Barta bounds for the 4fπ level of NeF¹⁸⁺ at R = 0.8

An electron in ℝ³ has H = −½Δ − 10/r_A − 9/r_B in atomic units, with A and B fixed 0.8 apart. With ξ = (r_A+r_B)/0.8 and η = (r_B−r_A)/0.8, 4fπ is ρe^(iφ)f(ξ)g(η), in cylindrical ρ and φ, where f has no node and g has 2 nodes. We enclose its energy E without any integral.

Bounds are rounded outwards (lower ones down, upper ones up). Gaps come from the printed bounds.

For E = −(25/8)p², 2r_Ar_B(H−E) acts on fg as the sum of
X = −(ξ²−1)∂² − 4ξ∂ + p²(ξ²−1) − 15.2ξ and Y = −(1−η²)∂² + 4η∂ + p²(1−η²) − 0.8η.
X's lowest eigenvalue α and Y's third β grow with p and cancel at 4fπ, so α + β ≥ 0 at some p proves E ≥ −(25/8)p². Barta's inequality, applied between the nodes, keeps them within the ranges of Xf/f and Yg/g for trial functions with the right numbers of nodes. These ratios have poles unless Xf and Yg vanish at the nodes.

From below, take p = 2.005, t = (ξ−1)/(ξ+1) in [0,1), and f = (ξ+1)^(1.791) e^(−2.005ξ)h(t). Then Xf/f has the term (4.01×3.791 − 15.2)ξ ≥ 0.00191, and the rest is −10.7639 − 4.9987t − [t(1−t)²h″ + (2 − 6.438t − 3.582t²)h′]/h. Put h = exp(∫v dt) with v = 0.591. That makes the rest
−11.9459 − 1.5431t + 2.8155t² − 0.3493t³,
whose turning and end values are −11.9459 at t = 0, −12.1651 at 0.29 and −11.0228 at 1. Adding the ξ term's 0.00191, α ≥ −12.164.
Put g = (η+0.455)(η−0.507)exp(∫v dη) with v = ℓ + (η+0.455)(η−0.507)(−0.01 − 0.018η), where ℓ ≈ 0.0969 + 0.4505η has the least degree that makes Yg vanish at −0.455 and 0.507. Then Yg/g = 4.0200 − 0.8η − 4.0200η² − (1−η²)(0.4650 + 0.0722η + 0.1514η² − 0.0118η³ − 0.0163η⁴ + 0.0003η⁵ + 0.0003η⁶) + 4η(0.0992 + 0.4552η − 0.0091η² − 0.018η³) − (−8.6251 − 0.4726η − 1.8751η² + 0.0381η³ + 0.072η⁴), the last bracket coming from differentiating the factor (η+0.455)(η−0.507). That is
12.1801 − 0.0027η − 0.0105η² + 0.0096η³ + 0.0237η⁴ − 0.0121η⁵ − 0.0166η⁶ + 0.0003η⁷ + 0.0003η⁸,
whose turning and end values are 12.1819 at η = −1, 12.1791 at −0.59, 12.1802 at −0.12, 12.1781 at 0.57, 12.1781 at 0.64 and 12.1721 at 1. So β ≥ 12.172, α + β ≥ 0.008, and E ≥ −(25/8)(2.005)² ≥ −12.563. Here and below, coefficients are shown rounded, but each step and value uses the exact ones.

From above, take p = 1.95, and f = (ξ+1)^(1.89) e^(−1.95ξ)h(t). Then Xf/f has the term (3.9×3.89 − 15.2)ξ ≤ −0.029, and the rest is −11.151 − 5.462t − [t(1−t)²h″ + (2 − 6.02t − 3.78t²)h′]/h. Put h = exp(∫v dt) with v = 0.56. That makes the rest
−12.271 − 2.405t + 2.744t² − 0.314t³,
whose turning and end values are −12.271 at t = 0, −12.828 at 0.48 and −12.245 at 1. Adding the ξ term's −0.029, α ≤ −12.27.
Put g = (η+0.45)(η−0.51)exp(∫v dη) with v = ℓ + (η+0.45)(η−0.51)(−0.01 − 0.02η), where ℓ ≈ 0.112 + 0.441η has the least degree that makes Yg vanish at −0.45 and 0.51. Then Yg/g = 3.803 − 0.8η − 3.803η² − (1−η²)(0.460 + 0.084η + 0.137η² − 0.012η³ − 0.018η⁴ + 0.0004η⁵ + 0.0004η⁶) + 4η(0.114 + 0.447η − 0.009η² − 0.02η³) − (−8.655 − 0.538η − 1.847η² + 0.038η³ + 0.08η⁴)
= 11.998 + 0.110η + 0.153η² + 0.024η³ − 0.005η⁴ − 0.013η⁵ − 0.018η⁶ + 0.0004η⁷ + 0.0004η⁸,
whose turning and end values are 12.007 at η = −1, 11.977 at −0.40 and 12.249 at 1. So β ≤ 12.25, α + β ≤ −0.02, and E ≤ −(25/8)(1.95)² ≤ −11.88.

At p = 2.005, α's floor −12.164 becomes −15.77 without the coefficient 0.591. At p = 2.005, β's floor 12.172 becomes 11.03 with the node −0.455 at −0.505, 10.00 with the node −0.455 at −0.405, 9.72 with the node 0.507 at 0.457, 10.88 with the node 0.507 at 0.557, 12.149 without the coefficient −0.01 and 12.155 without the coefficient −0.018. Without (ξ+1)^(1.791), Xf/f would fall like −7.18ξ and give no bound.

Tuning p, the nodes and the polynomials in the two exponents, of the listed degrees in t and η, gives these bounds on E. It starts from a fit to the finite-difference results below. The slack is how far the floors lie under α and β at the true p.
degrees | lower | upper | gap/(−E) | slack under α, β | time
0, 2 | −15.4 | −10.8 | 37% | 4, 0.03 | 50 ms
0, 3 | −15.4 | −10.8 | 37% | 4, 0.02 | 50 ms
1, 4 | −12.55 | −12.13 | 3.4% | 0.04, 0.001 | 80 ms
1, 5 | −12.55 | −12.13 | 3.4% | 0.04, 0.0007 | 80 ms
2, 6 | −12.521 | −12.505 | 0.13% | 0.01, 1×10⁻⁵ | 90 ms
3, 8 | −12.5111 | −12.5093 | 0.014% | 0.0003, <10⁻⁶ | 90 ms
4, 10 | −12.510879 | −12.510780 | 0.00079% | 7×10⁻⁵, <10⁻⁶ | 0.1 s

Finite differences, uncertified, give E ≈ −12.5108 and α = −β ≈ −12.17, with g vanishing at η ≈ −0.455 and 0.507.